A one-dimensional cluster A₃BC with contact forces

The real line holds three bosons A of mass 1, one particle B of mass 1 and one particle C of mass 3. H = Σpᵢ²/2mᵢ + Σgᵢⱼδ(xᵢ − xⱼ) over ten pairs (ħ = 1), where g(AA) = −1, g(AB) = −1, g(AC) = −2 and g(BC) = −3. Is A₃BC stable, and where is the bottom E of its spectrum?

Decimal bounds, including those on the margin of stability, are rounded outwards (lower ones down, upper ones up). Percentages come from the printed bounds.

A pair of reduced mass μ has the cusp exp(−κ|x|), with κ = −μg: κ(AA) = 1 × 1/2 = 1/2, κ(AB) = 1 × 1/2 = 1/2, κ(AC) = 2 × 3/4 = 3/2 and κ(BC) = 3 × 3/4 = 9/4. So A₂ is bound at −½ × 1/2 × 1 = −1/4, AB is bound at −½ × 1/2 × 1 = −1/4, AC is bound at −½ × 3/2 × 2 = −3/2 and BC is bound at −½ × 9/4 × 3 = −27/8.

Hall–Post: the internal kinetic energy is the sum of the pairs' relative ones with weights (mᵢ + mⱼ)/7, and each weight divides that pair's energy. That gives E ≥ −3 × (1/4)/(2/7) − 3 × (1/4)/(2/7) − 3 × (3/2)/(4/7) − (27/8)/(4/7) = −609/32 ≥ −19.0313.

Barta: E is at least the least Hψ/ψ of any positive ψ. The product ψ of the ten cusps cancels every δ, and decays in each gap at the rate a = Σκ of the pairs spanning it. With vᵢ = −∂ᵢ ln ψ/mᵢ, the ten orderings up to reflection have
ordering | a | v | Hψ/ψ = −Σ½mv² | probability
AAABC | 3, 5, 6, 27/4 | −3, −2, −1, −3/4, 9/4 | −119/8 | 0.0693
AAACB | 3, 5, 6, 15/4 | −3, −2, −1, 3/4, 15/4 | −119/8 | 0.1247
AABAC | 3, 5, 27/4, 27/4 | −3, −2, −7/4, 0, 9/4 | −125/8 | 0.0616
AABCA | 3, 5, 27/4, 3 | −3, −2, −7/4, 5/4, 3 | −119/8 | 0.1385
AACAB | 3, 5, 23/4, 15/4 | −3, −2, −1/4, 2, 15/4 | −125/8 | 0.1301
AACBA | 3, 5, 23/4, 3 | −3, −2, −1/4, 11/4, 3 | −119/8 | 0.1626
ABAAC | 3, 23/4, 27/4, 27/4 | −3, −11/4, −1, 0, 9/4 | −131/8 | 0.0535
ABACA | 3, 23/4, 27/4, 3 | −3, −11/4, −1, 5/4, 3 | −125/8 | 0.1205
ACAAB | 3, 27/4, 23/4, 15/4 | −3, −5/4, 1, 2, 15/4 | −131/8 | 0.0964
BAAAC | 15/4, 23/4, 27/4, 27/4 | −15/4, −2, −1, 0, 9/4 | −137/8 | 0.0428
The least value, in BAAAC, proves E ≥ −137/8 = −17.1250. The probabilities go as 1/Πa, and averaging with their unrounded values gives E ≤ −15.4303.

The v need not be a gradient. Squaring ∂ᵢ + mᵢvᵢ proves E ≥ −max Σ½mv² whenever the separation speeds of two neighbours, before and after their exchange, add up to at least −2g: 2 for AA, 2 for AB, 4 for AC and 6 for BC. The optimum rounds to this, with v reversed and negated in mirror images.
ordering | v | Σ½mv²
AAABC | −3.06, −2.06, −1.06, −0.7, 2.29 | 15.47655
AAACB | −3.05, −2.05, −1.05, 0.79, 3.8 | 15.4599
AABAC | −3.04, −2.04, −1.61, 0.03, 2.22 | 15.3907
AABCA | −3.07, −2.07, −1.74, 1.26, 3.07 | 15.46255
AACAB | −3.04, −2.04, −0.18, 1.98, 3.66 | 15.4082
AACBA | −3.06, −2.06, −0.24, 2.76, 3.08 | 15.442
ABAAC | −3.03, −2.55, −0.98, 0.02, 2.18 | 15.4507
ABACA | −3.05, −2.64, −0.97, 1.21, 3.05 | 15.4539
ACAAB | −3.04, −1.16, 0.98, 1.98, 3.57 | 15.45205
BAAAC | −3.5, −1.98, −0.98, 0.02, 2.14 | 15.435
In AACBA, for instance, AA has 2 × 1 = 2, AC has 1.82 + 2.18 = 4 with ACABA, CB has 3 + 3 = 6 with AABCA and BA has 0.32 + 1.68 = 2 with AACAB. Hence E ≥ −15.47655.

For an upper bound, let the rate in a gap depend freely on the two groups that it separates: a = 3 for A–A₂BC, 3.7 for B–A₃C, 6.7 for C–A₃B, 5.1 for A₂–ABC, 5.7 for AB–A₂C, 6.7 for AC–A₂B and 6.1 for BC–A₃.
ordering | probability, rounded to sum to 1 | v | Σ½mv² | contacts Σga
AAABC | 0.0673 | −3, −2.1, −1, −0.6, 67/30 | 14.87 | −3 − 5.1 − 6.1 − 20.1 = −34.3
AAACB | 0.1219 | −3, −2.1, −1, 0.8, 3.7 | 15.01 | −3 − 5.1 − 12.2 − 11.1 = −31.4
AABAC | 0.0613 | −3, −2.1, −1.6, 0, 67/30 | 15.47 | −3 − 5.1 − 6.7 − 13.4 = −28.2
AABCA | 0.1369 | −3, −2.1, −1.6, 37/30, 3 | 14.77 | −3 − 5.1 − 20.1 − 6 = −34.2
AACAB | 0.1305 | −3, −2.1, −0.2, 2, 3.7 | 15.61 | −3 − 10.2 − 11.4 − 3.7 = −28.3
AACBA | 0.1609 | −3, −2.1, −0.2, 2.7, 3 | 14.91 | −3 − 10.2 − 17.1 − 3 = −33.3
ABAAC | 0.0549 | −3, −2.7, −1, 0, 67/30 | 16.13 | −3 − 5.7 − 6.7 − 13.4 = −28.8
ABACA | 0.1225 | −3, −2.7, −1, 37/30, 3 | 15.43 | −3 − 5.7 − 13.4 − 6 = −28.1
ACAAB | 0.0993 | −3, −37/30, 1, 2, 3.7 | 16.13 | −6 − 13.4 − 5.7 − 3.7 = −28.8
BAAAC | 0.0445 | −3.7, −2, −1, 0, 67/30 | 16.83 | −3.7 − 5.7 − 6.7 − 13.4 = −29.5
The unrounded entries give E ≤ −15.4329, and sums of 3, 8 and 24 such functions, with identical particles told apart and then symmetrized, give −15.4366, −15.4389 and −15.4395 (1.1 s).

Against E ≤ −15.4395, relative gaps are 23% for Hall–Post, 11% for Barta and 0.030% for the unrounded v, whose bound is −15.4442 (10 ms). Uncertified, the optimum's multipliers (and the trial state) give probability 0.157 (0.159) to AACBA, 0.134 (0.135) to AABCA and 0.132 (0.131) to AACAB, the trial state's three likeliest orderings, while ⟨δ⟩ is 1.51 (1.51) for AA, 1.62 (1.62) for AB, 2.21 (2.21) for AC and 2.75 (2.74) for BC.

The same bound on the fragments gives thresholds of at least −9.9977 for A + A₂BC, −31/4 for B + A₃C, at least −6.3070 for A₂ + ABC, −35/8 for BC + A₃, −17/4 for AB + A₂C, −5/2 for AC + A₂B and −5/2 for C + A₃B. So A₃BC is stable, by at least 5.4418, or about 35% of |E|.